Two-electron density-matrix bounds for PCS with C–S at 2.7 Å, (9e, 8o)

The model geometry is linear, with these bond lengths in Å: C–P 1.62; C–S 1.58. From there C–S is set to 2.7 Å, the pieces moving rigidly. H is the Coulomb Hamiltonian of 9 electrons in the 8 natural orbitals of a ²B₁ CASSCF/cc-pVDZ solution, with 14 inner orbitals (10 a₁, 2 b₁, 2 b₂) kept full. This finite model is defined by its integrals in double precision, and its lower bounds say nothing about the continuum.

Orbitals (C2v labels; main atomic weights):
1 (b₂): S 3pπ
2 (b₂): π(C–P); P 3p 52%, C 2p 47%
3 (b₁): π(C–P); P 3p 51%, C 2p 48%
4 (a₁): σ(C–S); S 3p 49%, C 2p 34%
5 (b₁): S 3pπ
6 (a₁): σ*(C–S); S 3p 51%, C 2p 31%
7 (b₁), 8 (b₂): π*(C–P); C 2p 52%, P 3p 48%

The determinant Φ with occupations |22221000⟩ and unpaired spins up lies at −775.8896 hartree. E is H's lowest doublet eigenvalue, in millihartree (mEh) from there, and −E will be called the correlation energy. How closely does each positivity condition bound E, and what does it forbid?

Energy bounds are rounded outwards (lower ones down, upper ones up). The gaps and percentages that follow come from the printed numbers, and are rounded down where marked ≥.

⟨H⟩ is linear in the one- and two-electron density matrices (the moments), so its minimum under conditions that every state obeys is a lower bound, here certified in interval arithmetic. The minimizing moments are called the optimum. With annihilators a, occupations n = a†a and their total N, ⟨B†B⟩ ≥ 0 for any linear combination B of monomials aa (D), a†a† (Q) or a†a (G). For aaa (T1) or a†aa (T2), the three-electron terms cancel in ⟨B†B + BB†⟩ ≥ 0. With S_z = S = 1/2, the sum rules are ⟨X(N↑ − 5)⟩ = ⟨X(N↓ − 4)⟩ = ⟨XS₊⟩ = 0 for X = 1 or a†a. They fix 10 ↑↑, 20 ↑↓ and 6 ↓↓ electron pairs, and 3, 12 and 6 hole pairs. The 840 distinct moments fill blocks of these sizes.
operators | A₁ | A₂ | B₁ | B₂
D, Q, ΔS_z = 0 | 22 | 18 | 12 | 12
D, Q, ΔS_z = ±1 | 7 | 9 | 6 | 6
G, ΔS_z = 0 | 44 | 36 | 24 | 24
G, ΔS_z = ±1 | 22 | 18 | 12 | 12
T1, ΔS_z = ±1/2 | 50 | 54 | 60 | 60
T1, ΔS_z = ±3/2 | 12 | 18 | 13 | 13
T2, ΔS_z = ±1/2 | 166 | 162 | 204 | 204
T2, ΔS_z = ±3/2 | 50 | 54 | 60 | 60

H couples Φ by V = 161 mEh to a function with occupations |22201200⟩ that lies Δ = 334 above it, so those two alone reach about Δ/2 − √(V² + Δ²/4) = −65. Full CI (602 ²B₁ functions) gives a state Ψ with the leading weights |22221000⟩ 0.718, |22201200⟩ 0.110, |22211100⟩ 0.038, |20221002⟩ 0.025, |22021020⟩ 0.025, |21121011⟩ 0.025 and occupations 1.998, 1.878, 1.877, 1.674, 1.001, 0.327, 0.122, 0.122. Another doublet lies only about 1.8 mEh higher, so an optimum may resemble a mixture of states more than Ψ. Ψ proves E ≤ −160.42 and is numerically exact, so a lower bound's gap to that is its own slack. Among cheaper upper bounds, CISD (75 functions) gives −137, CISDT (253 functions) gives −140 and CISDTQ (469 functions) gives −159.01, with excitations counted by orbital occupations.

In the ladder, Pauli caps each spin orbital at one electron. An eigenvalue is the least value of a condition's mean square over B with coefficients of norm 1, and the last column has those below −10⁻⁵ of the next two conditions, at each optimum.
conditions | E ≥ | gap | gap over −E | seconds | eigenvalues
D | −3960 | 3799.58 | 2369% | 0.3 | Q −3.3, G −15
D+Pauli | −3879 | 3718.58 | 2318% | 0.3 | Q −1.0, G −6.5
DQ | −1281 | 1120.58 | 699% | 0.4 | G −2.3, T1 −0.50
DG | −204.7 | 44.28 | 28% | 0.5 | Q −0.22, T1 −0.20
DQG | −177.61 | 17.19 | 11% | 0.5 | T1 −0.033, T2 −0.052
DQG+T1 | −168.37 | 7.95 | 5.0% | 0.9 | T2 −0.018
DQG+T2 | −162.46 | 2.04 | 1.3% | 6.4 | T1 −0.00067
DQG+T1+T2 | −162.44 | 2.02 | 1.3% | 7.1 | –

D alone lets orbital 5 [S 3pπ] hold 4.27 electrons, and Pauli closes 2.1% of the D gap.

The D+Pauli optimum violates Q, for example on orbitals 1, 5 [S 3pπ]. For B = a†₁↑a†₅↑, B†B = (1−n₁↑)(1−n₅↑) = 1 − n₁↑ − n₅↑ + n₁↑n₅↑ has the rounded mean 0.000 in Ψ, but −0.992 in that optimum. In all, Q closes 70% of the D+Pauli gap. Imposing this inequality alone gives E ≥ −3702, or 6.8% of the gain from Q. All of Q on these 2 orbitals gives E ≥ −3410, or 18% of that gain.

The DQ optimum violates G, for example on orbitals 1 [S 3pπ], 3 [π(C–P)] and 7 [π*(C–P)]. Take B₁ = a†₁↑a₃↓ and B₂ = a†₁↑a₇↓.
rounded mean of | Ψ | DQ
B₁†B₁ = (1−n₁↑)n₃↓ = n₃↓ − n₁↑n₃↓ | 0.001 | −0.194
B₂†B₂ = (1−n₁↑)n₇↓ = n₇↓ − n₁↑n₇↓ | 0.000 | −0.242
B₁†B₂ = (1 − n₁↑)a†₃↓a₇↓ | 0.000 | −0.717
The last column's −0.242 for B₂ is already impossible, and the cross term makes it worse. For B = B₁ + B₂, ⟨B†B⟩ = −0.194 − 0.242 − 2×0.717 = −1.870, against 0.001 in Ψ. In all, G closes 98% of the DQ gap. Imposing this 2×2 block alone gives E ≥ −1279, or 0.2% of the gain from G. All of G on these 3 orbitals gives E ≥ −1276, or 0.5% of that gain.

The DG optimum violates Q, for example on orbital 1 [S 3pπ]. For B = a†₁↑a†₁↓, B†B = (1−n₁↑)(1−n₁↓) = 1 − n₁↑ − n₁↓ + n₁↑n₁↓ has the mean 0.001 in Ψ, but −0.085 in that optimum. In all, Q closes 61% of the DG gap. Imposing this inequality alone gives E ≥ −202.3, or 8.9% of the gain from Q.

The DQG optimum violates T1, for example on orbitals 4 [σ(C–S)] and 6 [σ*(C–S)]. For B = a₆↓a₆↑a₄↓ (braces are anticommutators), {B†, B} = n₄↓n₆↑n₆↓ + (1−n₄↓)(1−n₆↑)(1−n₆↓) = 1 − n₄↓ − n₆↑ − n₆↓ + n₄↓n₆↑ + n₄↓n₆↓ + n₆↑n₆↓ has the mean 0.001 in Ψ, but −0.015 in that optimum. In all, T1 closes 54% of the DQG gap. Imposing this inequality alone gives E ≥ −177.35, or 2.8% of the gain from T1. All of T1 on these 2 orbitals gives E ≥ −177.34, or 2.9% of that gain.

The DQG optimum violates T2, for example on orbitals 3 [π(C–P)], 5 [S 3pπ] and 7 [π*(C–P)]. For B = a†₅↓a₇↑a₃↑, {B†, B} = n₃↑(1−n₅↓)n₇↑ + (1−n₃↑)n₅↓(1−n₇↑) = n₅↓ − n₃↑n₅↓ + n₃↑n₇↑ − n₅↓n₇↑ has the mean 0.007 in Ψ, but −0.013 in that optimum. In all, T2 closes 88% of the DQG gap. Imposing this inequality alone gains next to nothing. All of T2 on these 3 orbitals gains next to nothing.

The DQG+T1 optimum violates T2, for example on orbitals 1 [S 3pπ], 2, 3 [π(C–P)] and 7, 8 [π*(C–P)]. Take B₁ = a†₇↓a₂↑a₁↑, B₂ = a†₈↓a₃↑a₁↑ and B₃ = a†₃↓a₈↑a₁↑.
rounded mean of | Ψ | DQG+T1
{B₁†, B₁} = n₁↑n₂↑(1−n₇↓) + (1−n₁↑)(1−n₂↑)n₇↓ = n₇↓ + n₁↑n₂↑ − n₁↑n₇↓ − n₂↑n₇↓ | 0.89163 | 0.87325
{B₂†, B₂} = n₁↑n₃↑(1−n₈↓) + (1−n₁↑)(1−n₃↑)n₈↓ | 0.89147 | 0.87142
{B₃†, B₃} = n₁↑(1−n₃↓)n₈↑ + (1−n₁↑)n₃↓(1−n₈↑) | 0.01661 | 0.01466
{B₁†, B₂} = −[n₁↑ + (1−n₁↑)]a†₂↑a†₈↓a₇↓a₃↑ = −a†₂↑a†₈↓a₇↓a₃↑ | −0.00445 | −0.00289
{B₁†, B₃} = [n₁↑ + (1−n₁↑)]a†₂↑a†₃↓a₈↑a₇↓ = a†₂↑a†₃↓a₈↑a₇↓ | −0.10191 | −0.11328
{B₂†, B₃} = −[n₁↑ + (1−n₁↑)]a†₃↑a†₃↓a₈↓a₈↑ = −a†₃↑a†₃↓a₈↓a₈↑ | 0.02195 | 0.01666
For B = 5B₁ − B₂ + 37B₃, the last column gives ⟨B†B + BB†⟩ = 25×0.87325 + 0.87142 + 1369×0.01466 + 10×0.00289 − 370×0.11328 − 74×0.01666 = −0.34533, against 6.63481 in Ψ. In all, T2 closes 75% of the DQG+T1 gap. Imposing this 3×3 block alone gains next to nothing. All of T2 on these 5 orbitals gives E ≥ −168.35, or 0.3% of the gain from T2.

The optima's moments, here and above, are uncertified. In this selection, n with no arrow counts both spins, and S is an orbital's spin.
rounded mean of | Ψ | DQG+T1+T2 | DQG+T1 | DQG | DQ
n₁ | 1.998 | 1.963 | 1.850 | 1.795 | 1.000
n₂ | 1.878 | 1.871 | 1.856 | 1.824 | 1.348
n₃ | 1.877 | 1.870 | 1.857 | 1.827 | 1.368
n₄ | 1.674 | 1.674 | 1.687 | 1.694 | 1.179
n₅ | 1.001 | 1.035 | 1.133 | 1.196 | 1.001
n₆ | 0.327 | 0.329 | 0.347 | 0.386 | 0.987
n₇ | 0.122 | 0.128 | 0.135 | 0.138 | 1.060
n₈ | 0.122 | 0.129 | 0.135 | 0.139 | 1.056
a†₆↑a†₆↓a₄↓a₄↑ | −0.315 | −0.312 | −0.306 | −0.306 | −0.012
a†₈↑a†₈↓a₂↓a₂↑ | −0.179 | −0.181 | −0.184 | −0.197 | 0.000
a†₇↑a†₇↓a₃↓a₃↑ | −0.178 | −0.179 | −0.183 | −0.196 | 0.000
S₄·S₅ | −0.017 | −0.017 | −0.015 | −0.011 | −0.101
S₅·S₆ | −0.017 | −0.016 | −0.016 | −0.011 | −0.147

So −162.44 ≤ E ≤ −160.42. CISD provably holds at least 137/177.61 ≥ 77.1% of the correlation energy by DQG, and 137/162.44 ≥ 84.3% by DQG+T1+T2.